Sums of squares for the gap of a 5-state chain with a matrix-product ground state

On an infinite chain with the states |0⟩, |1⟩, |2⟩, |3⟩, |4⟩, Ω has amplitudes ⋯A(s₁)A(s₂)⋯, where
A(0) = [[0,0,1], [0,0,0], [0,0,0]]
A(1) = [[1,0,0], [0,−1,0], [0,0,1]]
A(2) = [[0,1,0], [0,0,−1], [0,0,0]]
A(3) = [[0,0,0], [1,0,0], [0,1,0]]
A(4) = [[0,0,0], [0,0,0], [1,0,0]]
In H = Σhᵢ, each h = P₁ + P₂ + P₃ + P₄ + 3P₅ + 3P₆ acts on 2 adjacent sites. The P's project on the spans of these orthogonal vectors (squared norms in brackets):
P₁: φ₁ = |00⟩ (1); φ₂ = |02⟩ (1); φ₃ = |20⟩ (1); φ₄ = |34⟩ (1); φ₅ = |43⟩ (1); φ₆ = |44⟩ (1)
P₂: φ₇ = |01⟩ − |10⟩ (2); φ₈ = |01⟩ + |10⟩ + 2|22⟩ (6)
P₃: φ₉ = |12⟩ + |21⟩ (2); φ₁₀ = 2|03⟩ − |12⟩ + |21⟩ + 2|30⟩ (10)
P₄: φ₁₁ = |04⟩ − |23⟩ − |32⟩ − |40⟩ (4); φ₁₂ = 3|04⟩ − 2|11⟩ − |23⟩ + |32⟩ + 3|40⟩ (24)
P₅: φ₁₃ = |13⟩ + |31⟩ (2); φ₁₄ = |13⟩ − 2|24⟩ − |31⟩ − 2|42⟩ (10)
P₆: φ₁₅ = |14⟩ − |33⟩ (2); φ₁₆ = |14⟩ + |33⟩ − 2|41⟩ (6)
Bound the bulk gap Δ.

All bounds are rounded outwards (lower ones down, upper ones up). The percentage width comes from the printed bounds, as does the percentage after “at least”, which is rounded down.

The entries of A(s₁)A(s₂) give the 2-site states that occur in Ω:
(1,1): |04⟩ + |11⟩ + |23⟩
(1,2): |03⟩ + |12⟩ − |21⟩
(1,3): |01⟩ + |10⟩ − |22⟩
(2,1): −|13⟩ − |24⟩ + |31⟩
(2,2): |11⟩ − |23⟩ + |32⟩
(2,3): |12⟩ − |21⟩ + |30⟩
(3,1): |14⟩ + |33⟩ + |41⟩
(3,2): |13⟩ − |31⟩ + |42⟩
(3,3): |11⟩ − |32⟩ + |40⟩
They span 9 of 25 dimensions. Products of length 2 span all 3×3 matrices and 3 sites have exactly 9 zero-energy states. So on any longer stretch those differ only by their end indices, and Ω is the infinite chain's only one.

The transfer map E(X) = ΣA(s)XA(s)ᵀ is [[1,1,1], [1,1,1], [1,1,1]] on X₁₁,X₂₂,X₃₃, [[−1,−1], [1,−1]] on X₁₂,X₂₃ (likewise transposed) and 1 on X₁₃ (likewise transposed). From x²(x − 1)²(x − 3)(x² + 2x + 2)² = 0 its top eigenvalue is λ = 3, with left eigenvector L = diag(1, 1, 1) and right R = diag(1, 1, 1). The next in modulus is 1.414e^(±0.75πi), so the correlation length is 1.33.

Upper bound. Superpose, with phases zˣ = e^(ikx), the states in which site x has B in place of A, where B(0) = 2e₁₂ − 2e₂₃, B(1) = −e₂₁ + e₃₂, B(2) = −4e₂₂, B(3) = 0, B(4) = 0 in matrix units eᵢⱼ. A term of H feels only the copies with B under it, and each φ with N ≠ 0 contributes:
φ | N = ⟨φ|BA + zAB⟩ | weight × tr(N†LNR)/‖φ‖²
φ₂ | −2e₁₃ | 4
φ₃ | −2ze₁₃ | 4
φ₇ | (−2−z)e₁₂ + (−1−2z)e₂₃ | 5 + 4 cos k
φ₈ | (−2−5z)e₁₂ + (5+2z)e₂₃ | 29/3 + (20/3) cos k
φ₉ | −ze₁₁ + (3+3z)e₂₂ − e₃₃ | 10 + 9 cos k
φ₁₀ | (4−z)e₁₁ + (1−z)e₂₂ + (1−4z)e₃₃ | 18/5 − (9/5) cos k
φ₁₁ | 2e₂₁ + 2ze₃₂ | 2
φ₁₂ | −2ze₂₁ + 2e₃₂ | 1/3
φ₁₃ | (1−z)e₃₁ | 3 − 3 cos k
φ₁₄ | (1+z)e₃₁ | 3/5 + (3/5) cos k
The sum 211/5 + (232/15) cos k, over λ²tr(LR) = 27, is the energy per site: 517/405 at k = 2π/3. Copies 0,1,2,3 sites apart overlap by 26/9, −14/27, −34/81, 32/81, and the Fourier sum of all overlaps is the squared norm per site, 178/37. So Δ ≤ 0.266. The single mode Σₓe^(ikx)(Oₓ − ⟨O⟩)Ω with O = |1⟩⟨4| and k = 0 gives 8/15. Optimizing B on 1, 2, 3 sites (36, 180, 900 parameters, 4 s) gives Δ ≤ 0.229, 0.207, 0.200 at k = 3π/4.

Lower bounds. Let εₘ be the least nonzero level of m consecutive terms with open ends. Terms more than 1 apart commute, so their products are ≥ 0, and ‖h‖ ≤ 3. Squaring the block and adding its translates, as Knabe did, then gives Δ ≥ (mεₘ − 3)/(m − 1), which no length below makes positive. More flexibly, a semidefinite program makes Σᵢⱼhᵢhⱼ/(m − |i − j|) − γΣhᵢ/m + Y⊗1 − 1⊗Y ≥ 0 on the block, where Y acts on the excited states of m − 1 terms, within each class of strings that they connect. Over all translates Y cancels and only distant products are missing, so H² ≥ γH and Δ ≥ γ.
m | largest matrix | εₘ ≥ | unknowns in Y | γ | seconds
2 | 19 | 0.2570 | 21 | fails (≈ −0.66) | 0.03
3 | 85 | 0.2408 | 768 | 0.0720 | 0.6
4 | 381 | 0.2484 | – | not run | 0.4

What mattered at m = 3. Each version of that inequality is limited by a worst block state (uncertified), whose products at distance 0, 1, … add up to about the best γ, in units of its energy. With Y = 0 it has 23.6, 52.8, 23.6% of its energy on successive terms, whereas Y forces equal shares.
version | % of its energy in the leading parts of h | products by distance | γ
Y = 0 | P₄: 34, P₂: 19, P₆: 17, P₃: 13, the rest: 17 | 1.577, −1.962, 0.111 | none
no products beyond distance 1 | P₁: 56, P₅: 18, P₄: 14, P₃: 11, the rest: 1 | 1.370, −1.676 | none
full | P₁: 27, P₃: 23, P₂: 17, P₄: 13, the rest: 20 | 1.4049, −1.4365, 0.1036 | 0.0720
The best trial state puts 23, 26, 33, 8, 9, 1% of its energy in P₁, P₂, P₃, P₄, P₅, P₆.

So 0.0720 ≤ Δ ≤ 0.200, a width of 64% of the upper bound. The level ε₄ exceeds Δ by at least 24%. A ring of 6 sites has gap 0.226 (uncertified), but these bounds are for the infinite chain.